Bounds on ground-state correlations in the Hubbard model with exchange on the Lieb lattice at n = 1/2

Spin-½ electrons move on an infinite two-dimensional lattice with sites A, B and C in each cell. Each cell's bonds, with the far end's cell offset in brackets, are A–B, A–C, B–A(1,0), C–A(0,1). Coordination numbers are 4 for A, and 2 for B and C.

  H = Σ_bonds [−t T_ij + J S_i·S_j] + Σ_sites U d_i,

with T_ij = Σ_σ (c†_iσ c_jσ + h.c.), n_i = n_i↑ + n_i↓, d_i = n_i↑ n_i↓ and S_i the spin at i. Here t = 1, J = 2 and U = 2. There are n = 1/2 electrons per site, or 3/2 per cell, and e is the ground-state energy per site. What can be proved about ⟨d(A00)⟩ and ⟨T(A00,B00)⟩ and about other local means, in any ground state averaged over the translations and point symmetries of H? Sites are named by position, so B10 is site B of cell (1,0).

Bounds and proved ranges are rounded outwards (lower ends down, upper ends up), and a tiny safety margin can shift even round values. Percentages and ratios come from the printed numbers.

Averaging also over spin rotations changes none of the means bounded here. The state's expectation values (moments) have the given density, and obey four more kinds of constraint. Minimizing and maximizing a mean over all symmetric moments that do so is a semidefinite program, whose dual certifies the range.

Positivity: ⟨O†O⟩ ≥ 0 for every O on one bond, and for all linear combinations of the following. Operators are taken from windows: those of radius 0 to 3, counted in bonds, around the site B00 hold 1, 3, 9 and 15 sites. The largest supplies c_i; b_i. That of radius 2 supplies S_i; {n_i, n_i²}; c_i c_i; c†_i c_j; c_i c_j; ñ_i c_j; S_i c_j; c†_i c_j c_j; S_i S_j. Here a pair i, j is a bond; ñ_i = n_i − 1; b_iσ = (2n_i,−σ − 1)c_iσ. Adjoints and all spin components are included. These involve 674 moments and give e ≥ −1.282.

Energy: a ground state lies below every trial state. Uncorrelated sites, filled at random so as to minimize just the on-site terms, have energy 0. A Hartree–Fock state with no appreciable local spins and about equal densities on equivalent sites gives e ≤ −1.121. Separate strips holding 15/16 of the bonds, in matrix-product states of bond dimension 120, give e ≤ −1.092. So the moments' energy is held below −1.121.

Stationarity: ⟨[H, O]⟩ = 0 for every number-conserving O. A search among O of low degree gave ten independent equations with no new moments, raising the bound to −1.280. An example follows. We write X_ij = Σ_σ (c†_iσ c_jσ + h.c.) n_i,−σ and S_ij = ½ c†_i σ c_j + h.c. (σ being the Pauli matrices).
O = Σ_σ c†_iσ c_jσ − h.c., with i = B10, j = A10, gives after merging equivalent terms
  −2⟨n(A10)⟩ + 2⟨n(B10)⟩ − 3.5⟨X(A10,B10)⟩ + 3.5⟨X(B10,A10)⟩ + 2⟨T(B10,C10)⟩ − ⟨T(A10,A20)⟩ + ⟨T(B00,B10)⟩ − 4⟨S(B10)·S(A10,C10)⟩ + 2⟨S(A10)·S(B10,A20)⟩ − 2⟨S(B00)·S(A10,B10)⟩ = 0.
Without stationarity, the moments found at the lowest and highest ⟨d(A00)⟩ make it 1.82 and −1.75.

Stability: the state is a ground state of H − μN for some chemical potential μ, so ⟨O†[H − μN, O]⟩ ≥ 0. This is imposed for linear combinations of one-site operators from the window of radius 2. Since μ is unknown, they have to conserve N. For Hermitian O it is the sum rule ⟨[O, [H, O]]⟩ ≥ 0:
  O = n(A00) gives 4⟨T(A00,B00)⟩ ≥ 0;
  O = d(A00) gives 4⟨X(A00,B00)⟩ ≥ 0;
  O = Sᶻ(A00) gives ⟨T(A00,B00)⟩ − (16/3)⟨S(A00)·S(B00)⟩ ≥ 0.

The table has the proved ranges as constraints are added, and then as some are weakened again.
constraints | ⟨d(A00)⟩ | ⟨T(A00,B00)⟩ | seconds
single bonds and energy | 0.000 to 0.510 | 0.092 to 1.061 | <0.1
positivity and energy | 0.000 to 0.230 | 0.528 to 0.844 | 2
+ stationarity | 0.020 to 0.147 | 0.575 to 0.816 | 3
+ stability | 0.020 to 0.147 | 0.575 to 0.816 | 3
no energy ceiling | 0.000 to 0.500 | −0.001 to 0.816 | 3
no energy ceiling and no stability | 0.000 to 0.549 | −0.801 to 0.816 | 3
For ⟨d(A00)⟩, stationarity narrows the range by 45%. With no ceiling it is 3.9 times as wide, and there stability cuts 8.9% of the range. For ⟨T(A00,B00)⟩, stationarity narrows the range by 24%. With no ceiling it is 3.4 times as wide, and there stability cuts 49% of the range.

With all constraints, the proved ranges are these, beside uncertified values.
mean | bonds apart | proved range | best trial state
⟨n(A00)⟩ | 0 | 0.581 to 0.848 | 0.708
⟨n(B00)⟩ | 0 | 0.326 to 0.460 | 0.396
⟨d(A00)⟩ | 0 | 0.020 to 0.147 | 0.125
⟨d(B00)⟩ | 0 | 0.001 to 0.062 | 0.039
⟨T(A00,B00)⟩ | 1 | 0.575 to 0.816 | 0.818
⟨T(B00,C00)⟩ | 2 | −0.074 to 0.536 | 0.360
⟨T(A00,A10)⟩ | 2 | −0.264 to 0.563 | 0.314
⟨T(B00,B10)⟩ | 2 | −0.197 to 0.773 | 0.415
⟨S(A00)·S(B00)⟩ | 1 | −0.154 to −0.049 | −0.063
⟨S(B00)·S(C00)⟩ | 2 | −0.163 to 0.135 | −0.012
⟨S(A00)·S(A10)⟩ | 2 | −0.275 to 0.245 | −0.009
⟨S(B00)·S(B10)⟩ | 2 | −0.188 to 0.175 | −0.016
⟨n(A00) n(B00)⟩ | 1 | 0.130 to 0.370 | 0.197
⟨n(B00) n(C00)⟩ | 2 | 0.000 to 0.376 | 0.141
⟨n(B00) n(B10)⟩ | 2 | 0.000 to 0.407 | 0.135
⟨n(A00) n(A10)⟩ | 2 | 0.144 to 0.861 | 0.489

The sign of the spin correlation is antiferromagnetic for ⟨S(A00)·S(B00)⟩, and left open for ⟨S(B00)·S(C00)⟩, ⟨S(A00)·S(A10)⟩ and ⟨S(B00)·S(B10)⟩. The ranges prove, for instance, ⟨n(A00)⟩ > ⟨n(B00)⟩. The best trial state, which need not be stationary or stable, lies outside the range for ⟨T(A00,B00)⟩. The energy itself is known to 14% of the 1.121 gained over the uncorrelated sites: −1.280 ≤ e ≤ −1.121.